Replacing the long-range repulsion in the cyclopentadienyl anion by a short-range lower bound

The neutral parent is C₅H₅, with the SMILES [CH]1C=CC=C1. Its five carbons, numbered in that order, have one π orbital each, and the five bonds are 1–2–3–4–5 and 1–5. The Hamiltonian is H = −t Σ hᵢⱼ + U Σ nᵢ↑nᵢ↓ + Σ Vᵢⱼ(nᵢ − 1)(nⱼ − 1), where hᵢⱼ = Σσ (c†ᵢσ cⱼσ + h.c.) hops along a bond. Here t = 2.4 eV and U = 11.26 eV. The geometry is idealized as flat, with bonds of 1.4 Å and regular rings. The last sum has each pair of atoms once. At r Å apart, Vᵢⱼ is Ohno's form U/√(1 + (Ur/14.4)²) rounded to 0.01 eV, which at the shortest distances gives 7.59 eV at 1.40 Å and 5.54 eV at 2.265 Å.

E₀ is the lowest energy of this finite Pariser–Parr–Pople model with six π electrons. How much of the repulsion can a short-range model keep, while staying below it as an operator?

Bounds are rounded outwards (lower ones down, upper ones up), and the uniform repulsion W is rounded down. Errors come from the printed numbers, and those marked ≤ are rounded up.

Up to one-body terms the repulsion is ½Σᵢⱼ Vᵢⱼnᵢnⱼ, with Vᵢᵢ = U. Its rows for inequivalent atoms are:
atom 1: 11.26, 7.59, 5.54, 5.54, 7.59

Put xᵢ = nᵢ − 1.2, so that Σxᵢ = 0; all eigenvalues below are on such neutral vectors. If V − W is positive semidefinite on them, dropping ½x·(V − W)x can only lower the energy. This is Onsager's argument, and it leaves the repulsion W and a one-body potential. The simpler model's ground state, tried in the full H, also gives an upper bound. A uniform on-site W can be as large as V's least eigenvalue, 2.403 eV. With W = 2.4 eV, the dropped term's mean in H's numerical ground state is spread over V's eigenvectors as follows.

eigenvalue v | ⟨x²⟩ along it | ½(v − 2.4)⟨x²⟩
2.403 (2 modes together) | 1.4460 | 0.002
6.987 (2 modes together) | 0.5792 | 1.328

A small semidefinite program then chooses a W that is positive semidefinite on neutral vectors and makes that mean nearly least, and V − W ⪰ 0 is checked exactly after rounding. The table has one entry of each symmetry class where W isn't 0.

atom or pair | V | W up to one bond
1 | 11.26 | 5.72
1–2 | 7.59 | 2.05

Each interacting model's energy is certified by Cholesky factorization in every spin sector, in about 0.03 s. The best determinant found gives −1.4339 eV, which is 0.5263 eV above the last row's upper bound. Errors are measured from that bound, as shares of this correlation energy.

W | largest eigenvalue of V − W | dropped term's mean in H's state | Σ⟨nᵢ↑nᵢ↓⟩ in the simpler model | E₀ ≥ | E₀ ≤ | lower bound's error
none (Hartree) | 6.99 | 3.761 | 1.80 | −6.1512 | −1.4339 | 796%
uniform on-site | 4.59 | 1.330 | 1.66 | −3.4432 | −1.7707 | 282%
up to one bond | 0.00 | 0.000 | 1.61 | −1.9603 | −1.9602 | ≤0.02%
all of V | 0.00 | 0.000 | 1.61 | −1.9603 | −1.9602 | –

Cutting V off in the fluctuations x, while keeping the one-body potential, isn't safe. Taking U alone or U and the bonds' Vᵢⱼ as W leaves least eigenvalues of −8.86 and −8.96 eV in V − W, and gives energies of about 4.123 and −2.716 eV, the first of which is above E₀.